²⁰Ne in the d5/2–s1/2–d3/2 shell model with a contact force

²⁰Ne is modelled as two protons and two neutrons outside an inert ¹⁶O core, in the finite basis of the orbits 0d5/2, 1s1/2 and 0d3/2 at ε = 0, 0.9 and 5.1 MeV. They interact only through the contact force −C b³ δ(r₁ − r₂), for oscillator orbitals of length b, with C = 80 MeV for pairs of isospin 0 and 60 MeV for isospin 1. Bound the ground-state energy E, the lowest of 640 levels.

Bounds are rounded outwards (lower ones down, upper ones up). Gaps come from the printed numbers, and each set of other percentages is rounded to sum to 100%, counting any unlisted rest.

Diagonal elements of the interaction V, in MeV:
d5/2–d5/2, J = 0…5: −3.00, −2.17, −0.69, −1.22, −0.29, −1.90
d5/2–s1/2, J = 2, 3: −0.63, −1.59 (T = 0) and −0.71, 0 (T = 1)
d5/2–d3/2, J = 1…4: −4.80, −1.90, −0.99, −1.90 (T = 0) and 0, −0.34, 0, −1.14 (T = 1)
s1/2–s1/2, J = 0, 1: −2.44, −3.25
s1/2–d3/2, J = 1, 2: −1.59, −0.95 (T = 0) and 0, −0.48 (T = 1)
d3/2–d3/2, J = 0…3: −2.00, −1.60, −0.40, −1.60
Between J = 0 pairs in d5/2, s1/2, d3/2, V ≈ [−3.00, −1.03, −2.45; −1.03, −2.44, −0.84; −2.45, −0.84, −2.00].

Average over all determinants of protons (d5/2)², neutrons (d5/2)². Pair counts times means of the unrounded V, isospin 0 then 1, are (7/3)·(−1.7143) + (11/3)·(−0.6000) for d5/2–d5/2. With Σε = 0, this centroid gives E ≤ −6.20.

H is the sum over 6 pairs of V + (ε₁ + ε₂)/3, whose lowest eigenvalues, with their (J, T), are at least −6.297 (1, 0), −4.678 (0, 1), −2.552 (3, 0) and −1.905 (5, 0). So E ≥ 6·(−6.297) ≥ −37.79. By Yang's bound one pair state holds at most 4·22/(2·24) = 11/6 pairs, so filling the multiplets gives E ≥ (11/2)·(−6.297) + (1/2)·(−4.678) ≥ −36.98.

Minimizing ⟨H⟩ over two-body density matrices that obey necessary conditions gives a lower bound. Coupled to good angular momentum, the matrix has 63 entries. D, Q and G require ⟨O†O⟩ ≥ 0 for O = aa, a†a† and a†a, and T1 and T2 require ⟨O†O + OO†⟩ ≥ 0 for a†a†a† and a†a†a, in blocks labelled by the rank and isospin of O. Where a row's optimum clearly violates a block not yet imposed, one is named.
conditions | blocks, largest size | E ≥ | gap | violated eigenvalue | time
D | 10, 5 | −37.78 | 159% | G(0, 1): −0.38 | 20 ms
DQ | 20, 5 | −37.78 | 159% | G(0, 1): −0.38 | 40 ms
DG | 22, 8 | −19.72 | 11% | T2(5/2, 1/2): −0.041 | 60 ms
DQG | 32, 8 | −19.72 | 11% | T2(5/2, 1/2): −0.041 | 70 ms
+T1 | 45, 22 | −19.72 | 11% | T2(5/2, 1/2): −0.041 | 0.2 s
+T2 | 60, 66 | −18.75 | 3.0% | – | 1 s
From above, Hartree–Fock (0.1 s) gives −12.78 and diagonalization (640 states, 20 ms) gives −18.39. So −18.75 ≤ E ≤ −18.39 MeV, with the lower bound from the +T2 row, whose own certificate isn't printed. Gaps to that upper bound are shares of 12.19 MeV, the trial state's gain below the centroid.

In the trial state, the DQG certificate's squares make up its gap of 1.33 MeV (G 51%, D 49%). Of its 12 G blocks, these matter most. Listed, from unrounded values, are the lowest eigenvalue at the DQ optimum, the MeV lost if the block is dropped, its squares' value in the trial state, and the main transitions in its leading square.
block | eigenvalue | loss | value | transitions
(1, 0) | −0.33 | 2.5 | 0.02 | 43% d3/2→d3/2, 40% d3/2→d5/2, 7% d5/2→d5/2
(2, 0) | −0.35 | 1.9 | 0.26 | 50% d3/2→s1/2, 25% s1/2→d5/2, 17% d5/2→s1/2
(3, 0) | −0.32 | 1.2 | 0.19 | 53% d3/2→d5/2, 23% d5/2→d5/2, 18% d3/2→d3/2
(0, 1) | −0.38 | 0.96 | 0.07 | 49% d5/2→d5/2, 37% d3/2→d3/2, 14% s1/2→s1/2
(2, 1) | −0.35 | 0.016 | 0.10 | 46% d3/2→s1/2, 23% s1/2→d5/2, 11% d3/2→d5/2

The orbits' occupations (uncertified), and the number of pairs in the fullest J = 0 isotriplet, with I the total spin:
optimum | d5/2 | s1/2 | d3/2 | pairs | ⟨I²⟩
DQ | 2.19 | 0.76 | 1.06 | <0.001 | −35.3
DQG | 2.34 | 0.97 | 0.69 | 0.67 | 0.1
+T1 | 2.34 | 0.97 | 0.69 | 0.67 | 0.1
+T2 | 2.53 | 0.95 | 0.53 | 1.17 | 0.05
Hartree–Fock | 2.78 | 0.87 | 0.35 | 0.64 | 16.3
diagonalization | 2.48 | 1.00 | 0.53 | 1.29 | 0

The lowest level of each of these spins, with the same H, has these two lower bounds and upper bound:
I | DQG | +T2 | E ≤
0 | −19.68 | −18.71 | −18.39
2 | −19.09 | −18.10 | −15.43
4 | −17.39 | −16.07 | −13.59
6 | −14.29 | −12.33 | −8.33
8 | −8.41 | −6.53 | −6.51
Above the I = 0 level, I = 2 lies at 0.29 to 3.28, I = 4 lies at 2.32 to 5.12 and I = 6 lies at 6.06 to 10.38 MeV, and I = 8 lies above it too.